Density-matrix bounds for H₂NP⁺ as its N–H bonds stretch, (9e, 8o)

The model geometry is planar C2v, with these bond lengths in Å: P–N 1.60; each N–H 1.03. Angle: H1–N–H2 113°. From there N–H1 and N–H2 are set to r = 0.9, 1.03, 1.2, 1.5, 1.8, 2.1 and 2.6 Å, the pieces moving rigidly. At each point H is the Coulomb Hamiltonian of 9 electrons in the 8 natural orbitals of a ²B₂ CASSCF/cc-pVDZ solution, with 7 inner orbitals (5 a₁, 1 b₁, 1 b₂) kept full. This finite model is defined by its integrals in double precision, and its lower bounds say nothing about the continuum.

Orbitals at 1.03 Å (C2v labels; main atomic weights):
1 (a₁): on P; P 3s 75%, P 3p 18%
2 (a₁): σ(N–H); N 2p 39%, H 1s 33%
3 (b₂): σ(N–H); N 2p 65%, H 1s 32%
4 (b₁): π(P–N); N 2p 73%, P 3p 26%
5 (b₂): P 3p
6 (b₁): π*(P–N); P 3p 63%, N 2p 26%, non-valence 11%
7 (a₁): σ*(N–H); H 1s 60%, N 2p 17%
8 (b₂): σ*(N–H); H 1s 59%, N 2p 30%, non-valence 10%

E(r) is H's lowest doublet eigenvalue, in millihartree (mEh) from −396.057 hartree. The correlation energy will mean its depth below Φ, the high-spin determinant of these orbitals with most weight in that state. How do the lower bounds hold up along this path, and what do they prove about its shape?

Energy bounds are rounded outwards (lower ones down, upper ones up). The gaps and percentages that follow come from the printed numbers.

⟨H⟩ is linear in the one- and two-electron density matrices (the moments), so its minimum under conditions that every state obeys is a lower bound, here certified in interval arithmetic. The minimizing moments are called the optimum. With annihilators a, occupations n = a†a and their total N, ⟨B†B⟩ ≥ 0 for any linear combination B of monomials aa (D), a†a† (Q) or a†a (G). For aaa (T1) or a†aa (T2), the three-electron terms cancel in ⟨B†B + BB†⟩ ≥ 0. With S_z = S = 1/2, the sum rules are ⟨X(N↑ − 5)⟩ = ⟨X(N↓ − 4)⟩ = ⟨XS₊⟩ = 0 for X = 1 or a†a.

Full CI gives the trial state Ψ (²B₂), which is numerically exact, so the gaps below are the lower bounds' own slack.
r | natural occupations | weight of Φ | correlation energy | E ≤
0.9 Å | 2.00 1.99 1.99 1.95 1.00 0.05 0.02 0.01 | 0.96 | 74.5 | −46.588
1.03 Å | 2.00 1.98 1.98 1.94 1.00 0.06 0.02 0.02 | 0.95 | 84.4 | −84.442
1.2 Å | 2.00 1.97 1.97 1.93 1.00 0.07 0.03 0.03 | 0.93 | 99.3 | −57.167
1.5 Å | 1.99 1.94 1.92 1.91 1.00 0.09 0.07 0.07 | 0.88 | 132 | 45.483
1.8 Å | 1.99 1.89 1.87 1.86 0.99 0.16 0.12 0.11 | 0.78 | 180 | 131.49
2.1 Å | 1.98 1.88 1.84 1.74 0.99 0.31 0.13 0.13 | 0.68 | 220 | 176.74
2.6 Å | 1.97 1.87 1.86 1.45 1.00 0.59 0.14 0.14 | 0.52 | 293 | 204.93
At 2.6 Å, Φ is a poor reference. It may lie well above the Hartree–Fock determinant, which would make the relative gaps there look smaller.

Lower bounds, with each gap as a share of the correlation energy:
r | DQ | DQG | DQG+T1 | DQG+T1+T2
0.9 Å | −348 (405%) | −52.03 (7.3%) | −48.262 (2.2%) | −46.747 (0.21%)
1.03 Å | −443 (425%) | −91.77 (8.7%) | −86.60 (2.6%) | −84.687 (0.29%)
1.2 Å | −525 (471%) | −67.24 (10%) | −60.43 (3.3%) | −57.588 (0.42%)
1.5 Å | −610 (497%) | 28.33 (13%) | 38.68 (5.2%) | 44.455 (0.78%)
1.8 Å | −641 (429%) | 104.9 (15%) | 119.08 (6.9%) | 129.03 (1.4%)
2.1 Å | −651 (376%) | 145.5 (14%) | 161.36 (7.0%) | 173.08 (1.7%)
2.6 Å | −670 (299%) | 174.1 (11%) | 189.56 (5.2%) | 200.89 (1.4%)
mean seconds | 0.3 | 0.4 | 0.9 | 7.5

Next is the DQG optimum, uncertified. An eigenvalue is the least value of a condition's mean square over B with coefficients of norm 1 (– if above −10⁻⁵). At 2.1 Å and 2.6 Å another doublet is so close that the optimum may resemble a mixture of states.
r | DQG gap | largest difference from Ψ's occupations | T1 eigenvalue | T2 eigenvalue | gap closed by T1
0.9 Å | 5.442 | 0.0052 | −0.0037 | −0.0050 | 69%
1.03 Å | 7.328 | 0.0072 | −0.0048 | −0.0067 | 71%
1.2 Å | 10.073 | 0.011 | −0.0068 | −0.010 | 68%
1.5 Å | 17.153 | 0.020 | −0.014 | −0.020 | 60%
1.8 Å | 26.59 | 0.038 | −0.027 | −0.039 | 53%
2.1 Å | 31.24 | 0.079 | −0.033 | −0.051 | 51%
2.6 Å | 30.83 | 0.080 | −0.040 | −0.051 | 50%

At 1.03 Å, Ψ has the leading weights |22221000⟩ 0.949, |22201200⟩ 0.022, |21121011⟩ 0.0061 (digits are occupations of that point's natural orbitals, in order). The DQG optimum violates T1, for example on orbitals 1 [on P], 4 [π(P–N)] and 6 [π*(P–N)]. For B = a₆↓a₄↓a₁↓ (braces are anticommutators), {B†, B} = n₁↓n₄↓n₆↓ + (1−n₁↓)(1−n₄↓)(1−n₆↓) = 1 − n₁↓ − n₄↓ − n₆↓ + n₁↓n₄↓ + n₁↓n₆↓ + n₄↓n₆↓ has the mean 0.0008 in Ψ, but −0.0014 in that optimum. Alone, this inequality gives E ≥ −91.69, closing 1.1% of the gap.

That optimum also violates T2, for example on orbitals 2, 3 [σ(N–H)] and 7, 8 [σ*(N–H)]. Take B₁ = a†₇↓a₇↑a₃↑ and B₂ = a†₈↓a₇↑a₂↑.
rounded mean of | Ψ | DQG
{B₁†, B₁} = n₃↑n₇↑(1−n₇↓) + (1−n₃↑)(1−n₇↑)n₇↓ = n₇↓ + n₃↑n₇↑ − n₃↑n₇↓ − n₇↑n₇↓ | 0.0066 | 0.0041
{B₂†, B₂} = n₂↑n₇↑(1−n₈↓) + (1−n₂↑)(1−n₇↑)n₈↓ | 0.0021 | −0.0003
{B₁†, B₂} = −[n₇↑ + (1−n₇↑)]a†₃↑a†₈↓a₇↓a₂↑ = −a†₃↑a†₈↓a₇↓a₂↑ | 0.0023 | 0.0028
The last column's −0.0003 for B₂ is already impossible, and the cross term makes it worse. For B = B₁ − 2B₂, ⟨B†B + BB†⟩ = 0.0041 − 4×0.0003 − 4×0.0028 = −0.0083, against 0.0058 in Ψ. Alone, this 2×2 block gives E ≥ −91.72, closing 0.7% of the gap.

At 2.1 Å, where the DQG gap is largest in mEh, Ψ has the leading weights |22221000⟩ 0.680, |22211100⟩ 0.092, |22201200⟩ 0.044. The DQG optimum violates T1, for example on orbitals 4 [σ(P–N, N–H)], 5 [nonbonding] and 6 [σ*(N–H)]. For B = a₆↓a₅↓a₄↓, {B†, B} = n₄↓n₅↓n₆↓ + (1−n₄↓)(1−n₅↓)(1−n₆↓) = 1 − n₄↓ − n₅↓ − n₆↓ + n₄↓n₅↓ + n₄↓n₆↓ + n₅↓n₆↓ has the mean 0.009 in Ψ, but −0.015 in that optimum. Alone, this inequality gains next to nothing.

That optimum also violates T2, for example on orbitals 2 [π(P–N)], 4 [σ(P–N, N–H)], 6 [σ*(N–H)] and 8 [π*(P–N)]. Take B₁ = a†₆↑a₈↓a₄↓ and B₂ = a†₈↑a₈↓a₂↓.
rounded mean of | Ψ | DQG
{B₁†, B₁} = n₄↓(1−n₆↑)n₈↓ + (1−n₄↓)n₆↑(1−n₈↓) = n₆↑ − n₄↓n₆↑ + n₄↓n₈↓ − n₆↑n₈↓ | 0.165 | 0.133
{B₂†, B₂} = n₂↓(1−n₈↑)n₈↓ + (1−n₂↓)n₈↑(1−n₈↓) | 0.013 | 0.000
{B₁†, B₂} = −[n₈↓ + (1−n₈↓)]a†₄↓a†₈↑a₆↑a₂↓ = −a†₄↓a†₈↑a₆↑a₂↓ | 0.033 | 0.039
In the last column B₂ has a mean square of about zero, which by Cauchy–Schwarz leaves no room for such a cross term. For B = B₁ − 3B₂, ⟨B†B + BB†⟩ = 0.133 + 9×0.000 − 6×0.039 = −0.101, against 0.084 in Ψ. Alone, this 2×2 block gains next to nothing.

At 2.6 Å, Ψ has the leading weights |22221000⟩ 0.522, |22211100⟩ 0.175, |22201200⟩ 0.140. The DQG optimum violates T2, for example on orbitals 2 [π(P–N)], 7 [mixed] and 8 [π*(P–N)]. For B = a†₇↑a₈↑a₂↑, {B†, B} = n₂↑(1−n₇↑)n₈↑ + (1−n₂↑)n₇↑(1−n₈↑) = n₇↑ − n₂↑n₇↑ + n₂↑n₈↑ − n₇↑n₈↑ has the mean 0.013 in Ψ, but −0.015 in that optimum. Alone, this inequality, the better of two tried, gives E ≥ 174.3, closing 0.6% of the gap.

One point's lower bound and another's upper bound enclose E(2.6 Å) − E(1.03 Å), which the trial energies put at 289.372.
conditions | at least | at most | width over that
DQG | 174.1 − (−84.442) = 258.542 | 204.93 − (−91.77) = 296.7 | 13%
DQG+T1 | 189.56 − (−84.442) = 274.002 | 204.93 − (−86.60) = 291.53 | 6.1%
DQG+T1+T2 | 200.89 − (−84.442) = 285.332 | 204.93 − (−84.687) = 289.617 | 1.5%
DQG proves that 1.03 Å is the lowest of these points in this orbital space, whereas DQ cannot rule out 0.9 Å, 1.2 Å, 1.5 Å, 1.8 Å, 2.1 Å or 2.6 Å.